A renormalized lower bound for a spin-½ chain with YIY, XX, XZ and ZX terms

Each site n ∈ ℤ has a spin ½, with Pauli matrices Xₙ, Yₙ, Zₙ, and

H = Σₙ [YₙYₙ₊₂ − XₙXₙ₊₁ − XₙZₙ₊₁ − ZₙXₙ₊₁].

Bound the ground-state energy per site, e, by consistent marginals that a matrix-product tensor compresses.

Bounds are rounded outwards (lower ones down, upper ones up). Gaps come from the printed numbers.

Take the matrix-product state with A(↑) = [[−2, 1], [−1, 1]] and A(↓) = [[4, 1], [−1, −2]]. On the entries 11, 12, 22 of a symmetric M, its transfer map M → ΣAMAᵀ is [[20, 4, 2], [−2, −12, −1], [2, 2, 5]], with leading eigenvalue 19.98. Contracting with the left and right fixed points [[0.889, 0.059], [0.059, 0.111]] and [[0.889, −0.059], [−0.059, 0.111]] (shown rounded) gives ⟨YₙYₙ₊₂⟩ = −0.0630, ⟨XₙXₙ₊₁⟩ = 0.6111, ⟨XₙZₙ₊₁⟩ = 0.5214 and ⟨ZₙXₙ₊₁⟩ = 0.5214, so e ≤ −1.7169. Bond dimension χ = 48 gives e ≤ −1.7624. The best product state found has −1.6180, which puts the correlation energy at about 0.1444. Gaps to −1.7624, in brackets below, are fractions of that.

Minimizing the energy over density matrices of a window whose left and right marginals agree gives e ≥ −2.00001 on 3 sites (165%), −2.00001 on 4 (165%), −1.800 on 5 (26%), −1.786 on 6 (16%) and −1.782 on 7 (14%), the last in 2 s.

Beyond six sites, keep only ω = (1⊗W⊗1)ρ(1⊗W⊗1)ᵀ, of side 4χ², where W sends the inner spins to the product of their matrices: ↑↑ → [[3, −1], [1, 0]], ↑↓ → [[−9, −4], [−5, −3]], ↓↑ → [[−9, 5], [4, −3]], ↓↓ → [[15, 2], [−2, 3]], and so on. If R and L multiply in one more spin's matrix on the right and on the left, the next length's ω′ ⪰ 0 has tr_right ω′ = (1⊗R)ω(1⊗R)ᵀ and tr_left ω′ = (L⊗1)ω(L⊗1)ᵀ. The true state meets all these conditions whatever the tensor, so each entry below is a lower bound on e. A column ends when it stalls, closes the gap or grows costly.

sites | side of ρ | the tensor above | a χ = 3 tensor with energy −1.7539 | a χ = 4 tensor with energy −1.7620
8 | 256 | −1.785 (16%), 0.2 s | −1.782 (14%), 0.7 s | −1.782 (14%), 4 s
12 | 4096 | −1.784 (15%), 0.2 s | −1.778 (11%), 1 s | −1.7665 (2.8%), 15 s
16 | 65536 | −1.784 (15%), 0.4 s | −1.778 (11%), 4 s | −1.7650 (1.8%), 26 s
24 | 2²⁴ | not run | not run | −1.7648 (1.7%), 55 s

Compression leaves a gap of 0.0024 at best in this table, 8.2 times smaller than the 0.0196 of seven full sites. A random χ = 2 tensor gives −1.785 (16%) on 12 sites. Altogether −1.7648 ≤ e ≤ −1.7624. The lower bound comes from the table's entry for 24 sites and χ = 4, and the upper from the state with χ = 48, by separate certificates that are not printed.

uncertified mean | optimum on 24 sites, χ = 4 | a trial state of large χ
YₙYₙ₊₂ | −0.1873 | −0.1782
XₙXₙ₊₁ | 0.5899 | 0.5949
XₙZₙ₊₁ | 0.4938 | 0.4947
ZₙXₙ₊₁ | 0.4938 | 0.4947